How a potential on Se polarizes the rest of HBSe

HBSe is linear, in the order H–B–Se along z. It has B–H = 1.19 Å and B–Se = 1.74 Å. Ĥ is the Coulomb Hamiltonian of 10 electrons (30 more are frozen) in 9 orbitals: 8σ² 9σ² 10σ² 4π⁴ of Hartree–Fock (RHF) in cc-pVDZ, and the 4 virtual combinations closest to the STO-3G space. Its rounded integrals define a finite-basis problem, not the continuum one. Energies are in Eh, with totals counted from E(RHF) = −2425.086 Eh. The Fock levels are 8σ −0.921 (73% on Se), 9σ −0.657 (48% on B), 10σ −0.493 (69% on Se), 4π −0.372 (77% on Se), 5π 0.178 (78% on B), 11σ 0.380 (49% on B) and 12σ 0.756 (52% on B). Percentages are uncertified weights of orbitals on atoms and, below, of vectors in excitations i → a of the RHF determinant (only the largest are listed).

ψ is the lowest of 1436 ¹A₁ states (in C₂v), with energy E₀. Let O_b be the number of valence electrons on atom b, in Löwdin-orthogonalized projections of the valence STO-3G functions. Adding −εO_a to Ĥ, where a is Se, changes ⟨O_b⟩ by εR_b to first order. Bound R_b, first when b is H. Bounds are rounded outwards. Widths are taken from the printed bounds; other table entries, intermediate steps and diagnostics use unrounded values.

As an exception, the self-response's ratio to the uncoupled one comes from the printed numbers. Its range is rounded outwards.

R_b = 2⟨f|K⁻¹|g⟩, where K = Ĥ − E₀, and f and g are the parts of O_aψ and O_bψ orthogonal to ψ. An untimed diagonalization, then verified, supplies ψ and the gap in K ⪰ Δ for each symmetry in which f has a part:
symmetry | states | lowest state | Δ | f consists of | ‖f‖ | ‖g‖ | ⟨f, g⟩
¹A₁ | 1435 | 90% 4π → 5π | 0.243 | 47% 4π → 5π and 13% 8σ → 11σ | 0.8685 | 0.6415 | −0.0357

For any x and y, with residuals r = f − Kx and s = g − Ky, J = ⟨f, y⟩ + ⟨x, s⟩ is off by ⟨r|K⁻¹|s⟩. As ‖2K⁻¹ − 1/Δ‖ ≤ 1/Δ, R_b lies in 2J + (⟨r, s⟩ ± ‖r‖‖s‖)/Δ (Barnsley–Robinson). With x = y = 0 this is (−0.03565 ± 0.8685×0.6415)/0.243 ≈ [−2.44, 2.15]. Taking x = f/ω, with f's mean excitation energy ω = 0.776, and y likewise, gives −0.1651 + (−0.01000 ± 0.3795×0.1314)/0.243 ≈ [−0.42, 0.00]. Later rows make J stationary in larger spaces: the span of O_cψ over all atoms c, or excitations of the determinant. Widths are relative to the uncertified R_b = −0.197.
x and y | dimension | ms | 2J | centre shift | ± | R_b | relative width | R_a
x = y = 0 | 0 | 5 | 0 | −0.147 | 2.293 | [−2.44, 2.15] | 2330% | [0.00, 6.21]
x ∝ f, y ∝ g | 1 | 9 | −0.165 | −0.041 | 0.205 | [−0.42, 0.00] | 213% | [1.94, 3.13]
span of all O_cψ | 2 | 9 | −0.165 | −0.074 | 0.202 | [−0.45, −0.03] | 213% | [1.94, 3.13]
singles | 8 | 20 | −0.172 | −0.004 | 1.048 | [−1.23, 0.88] | 1070% | [1.66, 6.31]
up to doubles | 77 | 20 | −0.193 | 0.05 | 0.869 | [−1.02, 0.73] | 888% | [1.85, 5.30]
up to triples | 297 | 18 | −0.196 | 0.008 | 0.179 | [−0.37, 0.00] | 188% | [2.26, 3.58]
up to quadruples | 750 | 36 | −0.1992 | 0.0137 | 0.0407 | [−0.227, −0.144] | 42% | [2.37, 2.57]
up to quintuples | 1162 | 73 | −0.1977 | 0.0042 | 0.0096 | [−0.204, −0.183] | 11% | [2.389, 2.453]

2J is no bound off the diagonal: it is too high in the row 'x ∝ f, y ∝ g' and too low in 'up to quadruples'. The 2 vectors made from the correlated ψ give an interval 4.2 times narrower than the 77 excitations of the determinant.

For all atoms, beside the uncertified sum over uncoupled RHF orbitals:
b | bonds from Se | ⟨f, g⟩ | uncoupled | x ∝ f, y ∝ g | span of all O_cψ | up to quintuples | first of all the trial spaces to fix the sign
Se | 0 | 0.7543 | 3.390 | [1.94, 3.13] | [1.94, 3.13] | [2.389, 2.453] | x ∝ f, y ∝ g
B | 1 | −0.7186 | −3.363 | [−2.80, −1.71] | [−2.85, −1.75] | [−2.265, −2.190] | x ∝ f, y ∝ g
H | 2 | −0.0357 | −0.027 | [−0.42, 0.00] | [−0.45, −0.03] | [−0.204, −0.183] | span of all O_cψ

Alternation of the sign with the number of bonds provably fails at H. By the best bounds on R_a, the self-response is 0.70 to 0.73 times the uncoupled one.